Vibrational levels v = 0 to 8 of ²⁰⁹Bi⁸⁰Se

The ²Π state of ²⁰⁹Bi⁸⁰Se, not rotating and with electron spin ignored, is modelled in cm⁻¹ on the whole line by

H = −0.7465 d²/dx² + V, V = 24720y² + 2100y³ − 1600y⁴ − 3000y⁵, y = 1 − e⁻ˣ < 1.

Here x = 1.6(r − 2.464) for a bond length r in Å, and the reduced mass 57.81 u gives the kinetic coefficient K = 0.7465. V was fitted to CCSD(T)/def2-TZVPP energies from 2.23 to 2.75 Å (rms error 0.8 cm⁻¹ about its unrounded minimum) and made to keep a single well outside that range; the rounded numbers define H.

Enclose the eigenvalues E₀ < … < E₈. Could a single Morse curve have these 9 levels? All claims are about this model, not about experiment.

Bounds, including derived ones and any figure marked "at least", are rounded outwards (lower ones down, upper ones up). Unless stated otherwise, widths and differences come from the printed numbers.

A lower bound on E₈ from a trial function needs one on E₉ first. The Morse curve M = 22200y² lies under V, since V − M ≈ 2520y² + 2100y³ − 1600y⁴ − 3000y⁵ is never negative for y ≤ 1 (Sturm's theorem). Its levels, 257.4669(v + ½) − 0.7465(v + ½)², are lower bounds by the min–max principle: E₀ ≥ 128.5, E₁ ≥ 384.5, E₂ ≥ 639.0, E₃ ≥ 891.9, E₄ ≥ 1143.4, E₅ ≥ 1393.4, E₆ ≥ 1641.9, E₇ ≥ 1889.0, E₈ ≥ 2134.5 and E₉ ≥ 2378.5.

As trial functions take φ_v = exp(−(181.5 − v)x − 181.6e⁻ˣ) L_v^(363 − 2v)(363.2e⁻ˣ), with L a Laguerre polynomial. They are the eigenfunctions of a Morse curve close to 24618(y + 0.0022)², and their mean energies ε and variances σ² are rational. Kato's inequalities, ε − σ²/(β − ε) ≤ E_v ≤ ε + σ²/(ε − α) for E_(v−1) ≤ α < ε < β ≤ E_(v+1), pass each level's best bound so far to its neighbour. Going down, the first step is 2255.8683 − 99.615/(2378.5 − 2255.8683) for E₈. Going up from E₀ ≤ 135.719, the first step is 405.8821 + 55.462/270.1631 for E₁.

v | ε | σ² | lower | upper
0 | 135.7189 | 23.67 | 135.631 | 135.719
1 | 405.8821 | 55.462 | 405.675 | 406.088
2 | 674.5903 | 63.144 | 674.353 | 674.826
3 | 941.8360 | 57.431 | 941.619 | 942.052
4 | 1207.6115 | 47.460 | 1207.431 | 1207.791
5 | 1471.9097 | 40.917 | 1471.753 | 1472.065
6 | 1734.7232 | 44.166 | 1734.554 | 1734.892
7 | 1996.0451 | 62.373 | 1995.804 | 1996.284
8 | 2255.8683 | 99.615 | 2255.056 | 2256.253

Lehmann's method uses all functions at once: if (H − λ)(H − 2378.5) is negative on a j-dimensional space, at least j levels lie between λ and 2378.5, and as at most 9 lie below that, E_(9−j) > λ. Take exp(−(173.5 + k)x − 181.6e⁻ˣ) for k = 0, …, N − 1, which span φ₀ to φ₈ at N = 9. With Ritz values from above, the widths for some of the levels, in parts per million of the fundamental (270.2 cm⁻¹), are as follows. The first row is the table above, and the others are taken before rounding. Only the first row's time includes optimizing the exponents.

functions | E₀ | E₁ | E₄ | E₆ | E₇ | E₈ | time
one each | 330 | 1500 | 1300 | 1300 | 1800 | 4400 | 800 ms
N = 9 | <0.001 | <0.001 | 1.3 | 180 | 440 | 2300 | 10 ms
N = 13 | <0.001 | <0.001 | <0.001 | 0.0031 | 0.043 | 4.4 | 10 ms
N = 17 | <0.001 | <0.001 | <0.001 | <0.001 | <0.001 | <0.001 | 20 ms

For v = 2, 3, 4 and 5, ε is provably below E_v (by up to 0.020), so the mean alone would have been a false upper bound. The best of these enclosures for ²⁰⁹Bi⁸⁰Se, rounded outwards, are:

v | E_v | E_v − 2E_(v−1) + E_(v−2)
0 | [135.63336, 135.63337] | –
1 | [405.85108, 405.85109] | –
2 | [674.59333, 674.59334] | [−1.47549, −1.47545]
3 | [941.85502, 941.85503] | [−1.48058, −1.48054]
4 | [1207.63104, 1207.63105] | [−1.48569, −1.48565]
5 | [1471.91624, 1471.91625] | [−1.49084, −1.49080]
6 | [1734.70546, 1734.70547] | [−1.49600, −1.49596]
7 | [1995.99349, 1995.99350] | [−1.50121, −1.50117]
8 | [2255.77511, 2255.77512] | [−1.50643, −1.50639]

A Morse spectrum has equal second differences, so these levels are not one. Extrapolating it from the lowest three gives 28E₂ − 48E₁ + 21E₀ for v = 8. That lies in [2256.06148, 2256.06245], and is too high by at least 0.28 cm⁻¹.

Gaps and ratios use the printed bounds unless stated. Intermediate decimals and uncertified values are each rounded from full precision.